Bottom of the lowest band, from local energies, in a one-dimensional lattice without a centre of inversion

A particle in the infinite continuum has H = −∇² + V, where

V = −1.5 C₁ + 0.8 C₂
C₁ = cos x
C₂ = sin 3x

Here x is the position times the lattice's wave number b, and energies are in units of ħ²b²/2m. Bound the least energy E₀, which is measured from V's mean.

Bounds are rounded outwards (lower ones down, upper ones up). Percentages come from the printed numbers.

Term by term V ≥ −(1.5×1 + 0.8×1) = −2.3, and subdividing the cell proves V ≥ v = −2.14. To improve on E₀ ≥ −2.14, write H = (∇ + ∇S)†·(∇ + ∇S) + ε, with S real and periodic. Here ε = V + ∇²S − |∇S|² is the local energy of exp(−S). The first term is nonnegative and annihilates exp(−S), so min ε ≤ E₀ ≤ max ε (Barta).

Build S from C₁ and C₂. Each symmetrized wave C below has −∇²C = tC, so its coefficient in ∇Cᵢ·∇Cⱼ is that in CᵢCⱼ times (tᵢ + tⱼ − t)/2.

wave | t | size at most
C₁ | 1 | 1
C₂ | 9 | 1
C₃ = cos 2x | 4 | 1
C₄ = sin 2x | 4 | 1
C₅ = sin 4x | 16 | 1
C₆ = cos 6x | 36 | 1

C₁² = 1/2 + (1/2) C₃, so |∇C₁|² = 1/2 − (1/2) C₃
C₁C₂ = (1/2) C₄ + (1/2) C₅, so ∇C₁·∇C₂ = (3/2) C₄ − (3/2) C₅
C₂² = 1/2 − (1/2) C₆, so |∇C₂|² = 9/2 + (9/2) C₆

For S = s₁C₁ + s₂C₂, ε has mean −0.5 s₁² − 4.5 s₂², and its terms include C₁ times −1.5 − s₁ and C₂ times 0.8 − 9 s₂.

The coefficients −1.5 and 4/45 would make ∇²S cancel V. Tuned for a term-by-term estimate, S = −0.23 C₁ + 0.089 C₂ gives
ε = −0.0620945 − 1.27 C₁ − 0.001 C₂ + 0.02645 C₃ + 0.06141 C₄ − 0.06141 C₅ − 0.0356445 C₆.
The waves add up to at most 1.4560 in size, so E₀ ≥ −1.519.

Tuned for the true minimum, S = −0.53 C₁ + 0.083 C₂ gives
ε = −0.1714505 − 0.97 C₁ + 0.053 C₂ + 0.14045 C₃ + 0.13197 C₄ − 0.13197 C₅ − 0.0310005 C₆.
At x = 0, ε ≈ −1.032, and subdivision proves −1.037 ≤ ε ≤ 0.98 everywhere.

Since min ε is concave in S, it can be maximized numerically, and then proved by subdivision. The listed waves join S in order of their terms' sizes in the last ε above. The shortfall is measured from the upper end of −0.7532 ≤ E₀ ≤ −0.7531, which Ritz's method and a Schur complement give in 53 fully symmetric functions (the ground state is positive, so it has that symmetry).

waves in S | rounded coefficients of C₁, C₂ | E₀ ≥ | relative shortfall | time
C₁ and C₂ | −0.53, 0.083 | −1.037 | 38% | 5 ms
+ C₃, C₄ | −0.95, 0.046 | −0.829 | 10% | 10 ms
+ C₅, C₆ | −0.91, 0.051 | −0.807 | 7.2% | 16 ms
+ 6 more from the previous row's ε | −0.97, 0.044 | −0.772 | 2.5% | 15 ms
+ 12 more from the previous row's ε | −0.99, 0.037 | −0.769 | 2.1% | 24 ms

Add one wave to C₁ and C₂ and optimize again. C₃ with a rounded coefficient of 0.075 gives E₀ ≥ −0.945 (removing 32% of the shortfall), C₄ with 0.085 gives −0.859 (63%), C₅ with −0.016 gives −0.934 (36%) and C₆ with −0.0032 gives −0.999 (13%).

Second-order perturbation theory gives −1.5²×(1/2)/1 − 0.8²×(1/2)/9 ≈ −1.161, which is provably too low, by about 54% of |E₀|.